Lehmann's bounds on two ¹Ag levels of Li₂⁴⁺ beside two charges −1 (square, R = 0.8 bohr)

Two electrons move in the continuum around fixed point charges: Li(1), X(1), Li(2) and X(2) go round a square of side R, where R = 0.8. In atomic units Ĥ = h₁ + h₂ + 1/r₁₂, with h = −∇²/2 − 3/r_Li(1) + 1/r_X(1) − 3/r_Li(2) + 1/r_X(2). Energies omit the Coulomb energy among the centres, −4·3/0.8 + 1/1.1314 + 9/1.1314 ≈ −6.161. The point group is D2h, with Li(1) at (0.57, 0, 0), X(1) at (0, 0.57, 0), Li(2) at (−0.57, 0, 0) and X(2) at (0, −0.57, 0). In the sector ¹Ag (totally symmetric), the levels are E₀ ≤ E₁ ≤ …, with each multiplet counted once. Enclose the lowest few together.

Energy bounds are rounded outwards (lower ones and ρ down, upper ones up), and certified gaps are rounded up. The height above E₀ and its percentage come from the printed bounds.

The states of h below −0.41 are counted by the eigenvalues above 1 of its Birman–Schwinger kernel. Expanding that in 2024 Sturmians, with a bound on the rest, shows that eigenvalue number 31 is at most 0.985, so there are only 30: 8×ag + 5×b₃u + 5×b₁u + 5×b₂u + 2×b₂g + 2×b₁g + 2×b₃g + au. Gaussian orbitals |i⟩ approximate those, and b₃u + 2×ag + b₂g + b₁g + b₁u + b₂u more allow for correlation. Bounds on their residuals prove h ≥ Σ eᵢ|i⟩⟨i| − 0.41(1 − P), where P projects on all 37. These are the main ones used below, with their radius about the centre of |charge|, their mean inverse distance from each kind of centre (which shows where they sit) and their e:

orbital | √⟨r²⟩ | ⟨1/r_Li(1)⟩ | ⟨1/r_X(1)⟩ | e
1ag | 0.766 | 1.93 | 1.26 | −5.122
1b₃u | 0.887 | 1.96 | 1.10 | −4.075
2ag | 2.19 | 0.63 | 0.56 | −1.493
3ag | 2.4 | 0.56 | 0.54 | −1.011
4ag | 3.1 | 0.38 | 0.40 | −0.810
5ag | 4.4 | 0.32 | 0.30 | −0.723
6ag | 5.0 | 0.30 | 0.29 | −0.552

Without repulsion a configuration has its bare energy, the sum of its e. A state with an electron outside P is only known to lie above −5.122 − 0.41 = −5.532, a ceiling on every bound from these orbitals. Bazley's projection restores part of the repulsion: by Cauchy–Schwarz, 1/r₁₂ is at least the operator that is (Q r₁₂ Q)⁻¹ on a set Q of configurations and 0 elsewhere, so that replacement lowers every level.

Alone in Q, a configuration is lifted by 1/⟨r₁₂⟩, which is less than its true ⟨1/r₁₂⟩, while the others stay at their bare energies. The lowest few are:

sector | configuration | bare | ⟨r₁₂⟩ | bare + 1/⟨r₁₂⟩ | ⟨1/r₁₂⟩
¹Ag | (1ag)² | −5.122 − 5.122 = −10.244 | 0.9778 | −9.22 | 1.41
¹Ag | (1b₃u)² | −4.075 − 4.075 = −8.150 | 1.113 | −7.25 | 1.35
¹Ag | 1ag 2ag | −5.122 − 1.493 = −6.615 | 2.147 | −6.15 | 0.622
¹Ag | 1ag 3ag | −5.122 − 1.011 = −6.133 | 2.299 | −5.70 | 0.569
¹Ag | 1ag 4ag | −5.122 − 0.810 = −5.932 | 3.039 | −5.60 | 0.384
¹Ag | 1ag 5ag | −5.122 − 0.723 = −5.845 | 4.226 | −5.61 | 0.317
¹Ag | 1ag 6ag | −5.122 − 0.552 = −5.674 | 4.734 | −5.46 | 0.302

That projection supplies a ρ ≤ Eₙ. Take the lowest n Ritz functions ψ of K correlated Gaussians, with upper bounds λ and residuals r = (Ĥ − λ)ψ. If their matrix of (Ĥ − x)(Ĥ − ρ) has k negative eigenvalues, then at least k levels lie between x and ρ, so Eₙ₋ₖ > x. That is Lehmann's bound. Even with half its kinetic energy, h is certified to stay above −10.4. So with T the electrons' kinetic energy and any s > 0, Ĥ + c ≥ (T + s)/2 for c = 20.8 + s/2. Dividing the product by Ĥ + c gives a weighted bound, in which (ρ + c)μ takes the place of ‖r‖² when x is near λ, for a certified μ ≥ 2⟨r|(T + s)⁻¹|r⟩. For comparison, "one by one" estimates the gap from applying that to single functions from the top down, each taking as its ρ the better of the result for the level above and Bazley's bound on it.

¹Ag has 10·11/2 (ag⊗ag) + 6·7/2 (b₃u⊗b₃u) + 6·7/2 (b₁u⊗b₁u) + 6·7/2 (b₂u⊗b₂u) + 3·4/2 (b₂g⊗b₂g) + 3·4/2 (b₁g⊗b₁g) + 2·3/2 (b₃g⊗b₃g) + 1·2/2 (au⊗au) = 134 configurations. With Q made from the lowest orbitals:

orbitals | size of Q | E₀ ≥ | E₁ ≥ | E₂ ≥
1 | 1 | −9.222 | −8.150 | −6.615
2 | 2 | −9.167 | −7.104 | −6.615
3 | 3 | −9.166 | −7.103 | −6.615
4 | 5 | −9.148 | −7.102 | −6.134
6 | 8 | −9.145 | −7.081 | −6.133
9 | 13 | −9.144 | −7.077 | −6.123
13 | 22 | −9.143 | −7.077 | −6.123
30 | 91 | −9.136 | −7.068 | −6.108
33 | 109 | −9.114 | −6.984 | −6.099
37 | 134 | −9.073 | −6.943 | −6.078

Take n = 2, ρ = −6.078, s = 5 and c = 23.3. In brackets is each Ritz value's gap to its weighted lower bound, with both rounded outwards:

K | λ₀ | λ₁ | seconds
8 | −8.937 (1.533) | −6.711 (2.973) | 0.4
16 | −8.989 (0.210) | −6.790 (0.868) | 0.9
32 | −9.002 (0.043) | −6.805 (0.172) | 2.7
64 | −9.0047 (0.0062) | −6.808 (0.028) | 9.6
128 | −9.00510 (0.00062) | −6.8091 (0.0032) | 37
256 | −9.005136 (0.000096) | −6.80920 (0.00051) | 150

At K = 256, the certified gaps compare with the estimates from the matrix's diagonal alone:

level | ‖r‖²/(ρ − λ) | unweighted gap | μ(ρ + c)/(ρ − λ) | weighted gap | one by one
E₀ | 0.672/2.927136 ≈ 0.23 | 0.24 | 1.61×10⁻⁵·17.222/2.927136 ≈ 9.5×10⁻⁵ | 0.000096 | 0.00012
E₁ | 0.711/0.73120 ≈ 0.97 | 0.97 | 2.14×10⁻⁵·17.222/0.73120 ≈ 0.00050 | 0.00051 | 0.00050

level | leading configurations (uncertified) | best enclosure | height above E₀
E₀ | (1ag)² 94% | [−9.005232, −9.005136] | —
E₁ | (1b₃u)² 91% | [−6.80971, −6.80920] | [2.195426, 2.196032] (±0.014%)